A conformal image of the disc, of degree 7

The region is the image of |z| < 1 under f = z + z²/2 + z³/3 + z⁴/16 + z⁵/20 + z⁶/24 + z⁷/28. Bound the lowest eigenvalue λ of the continuum −∇² with a hard wall.

Bounds are rounded outwards (lower ones down, upper ones up). Gaps and percentages come from the printed bounds.

Here f′ = 1 + z + z² + z³/4 + z⁴/4 + z⁵/4 + z⁶/4. As (1 − z)f′ = 1 − 3z³/4 − z⁷/4 has a positive real part, f is close-to-convex and so one-to-one (Kaplan). Pulled back to the disc, with z = r exp(iθ), the problem is −∇²ψ = λ|f′|²ψ. The area is π(1 + 1/2 + 1/3 + 1/64 + 1/80 + 1/96 + 1/112) ≤ 1.88081π, so with j = 2.4048255…, Faber–Krahn gives λ ≥ j²/1.88081 ≥ 3.074. The trial state 1 − r² gives λ ≤ 1/(1/6 + 1/24 + 1/60 + 1/1920 + 1/3360 + 1/5376 + 1/8064) ≤ 4.423. The torsion function solves −∇²w₁ = |f′|² term by term:

source | term of w₁ | ∫source×w₁/π
1 | (1 − r²)/4 | 97/512
r² | (1 − r⁴)/16 | 0.0664605
r⁴ | (1 − r⁶)/36 | 0.0342834
r⁶/16 | (1 − r⁸)/1024 | 0.0013131
r⁸/16 | (1 − r¹⁰)/1600 | 0.0008889
r¹⁰/16 | (1 − r¹²)/2304 | 0.0006423
r¹²/16 | (1 − r¹⁴)/3136 | 0.0004861
2r × cos θ | (r − r³)/4 × cos θ | 171/2560
2r³ × cos θ | (r − r⁵)/12 × cos θ | 0.0343605
r⁵/2 × cos θ | (r − r⁷)/96 × cos θ | 0.0052530
r⁷/8 × cos θ | (r − r⁹)/640 × cos θ | 0.0008875
r⁹/8 × cos θ | (r − r¹¹)/960 × cos θ | 0.0006405
r¹¹/8 × cos θ | (r − r¹³)/1344 × cos θ | 0.0004843
2r² × cos 2θ | (r² − r⁴)/6 × cos 2θ | 41/2304
r⁴/2 × cos 2θ | (r² − r⁶)/64 × cos 2θ | 0.0027038
r⁶/2 × cos 2θ | (r² − r⁸)/120 × cos 2θ | 0.0018196
r⁸/8 × cos 2θ | (r² − r¹⁰)/768 × cos 2θ | 0.0003273
r¹⁰/8 × cos 2θ | (r² − r¹²)/1120 × cos 2θ | 0.0002469
r³/2 × cos 3θ | (r³ − r⁵)/32 × cos 3θ | 0.0008719
r⁵/2 × cos 3θ | (r³ − r⁷)/80 × cos 3θ | 0.0005940
r⁷/2 × cos 3θ | (r³ − r⁹)/144 × cos 3θ | 0.0004313
r⁹/8 × cos 3θ | (r³ − r¹¹)/896 × cos 3θ | 0.0000819
r⁴/2 × cos 4θ | (r⁴ − r⁶)/40 × cos 4θ | 3/6400
r⁶/2 × cos 4θ | (r⁴ − r⁸)/96 × cos 4θ | 0.0003400
r⁸/2 × cos 4θ | (r⁴ − r¹⁰)/168 × cos 4θ | 0.0002581
r⁵/2 × cos 5θ | (r⁵ − r⁷)/48 × cos 5θ | 1/4608
r⁷/2 × cos 5θ | (r⁵ − r⁹)/112 × cos 5θ | 0.0001639
r⁶/2 × cos 6θ | (r⁶ − r⁸)/56 × cos 6θ | 0.0000797

The last column adds up to m₁ ≤ 0.42835. The disc with the same torsional rigidity πm₁ has a lower level (Kohler-Jobin), so λ ≥ j²/√(8m₁) ≥ 3.1240. Iterate −∇²wₙ₊₁ = |f′|²wₙ exactly, with mₙ = ∫|f′|²wₙ/π and m₀ = area/π. Then wₙ has the energy m₂ₙ₋₁/m₂ₙ, an upper bound, and the variance m₂ₙ₋₂/m₂ₙ − (m₂ₙ₋₁/m₂ₙ)². From below, Payne–Rayner's (∫ψ)² ≥ (4π/λ)∫ψ² gives λ²ⁿ⁺¹ ≥ 4/m₂ₙ, and Temple can use λ₂ ≥ 6.14, twice Faber–Krahn's bound (Krahn–Szegő).

n | m₂ₙ₋₁ | m₂ₙ | variance | Payne–Rayner | Temple | upper | Temple's gap/upper | time so far
1 | 0.428349369 | 0.131334953 | 3.6833 | 3.1229 | 1.981 | 3.2616 | 39% | 5 ms
2 | 0.0415827550 | 0.0132341581 | 0.0513 | 3.1338 | 3.124 | 3.1421 | 0.58% | 30 ms
3 | 0.00421583683 | 0.00134321914 | 0.00172 | 3.1352 | 3.13803 | 3.13861 | 0.018% | 0.1 s

The best mixtures of the first two, three and four iterates put λ in [3.1309, 3.1391], [3.138458, 3.138480] and [3.138478, 3.138479]. Against the last upper bound, Faber–Krahn is 2.1% too low, and Kohler-Jobin 0.46%.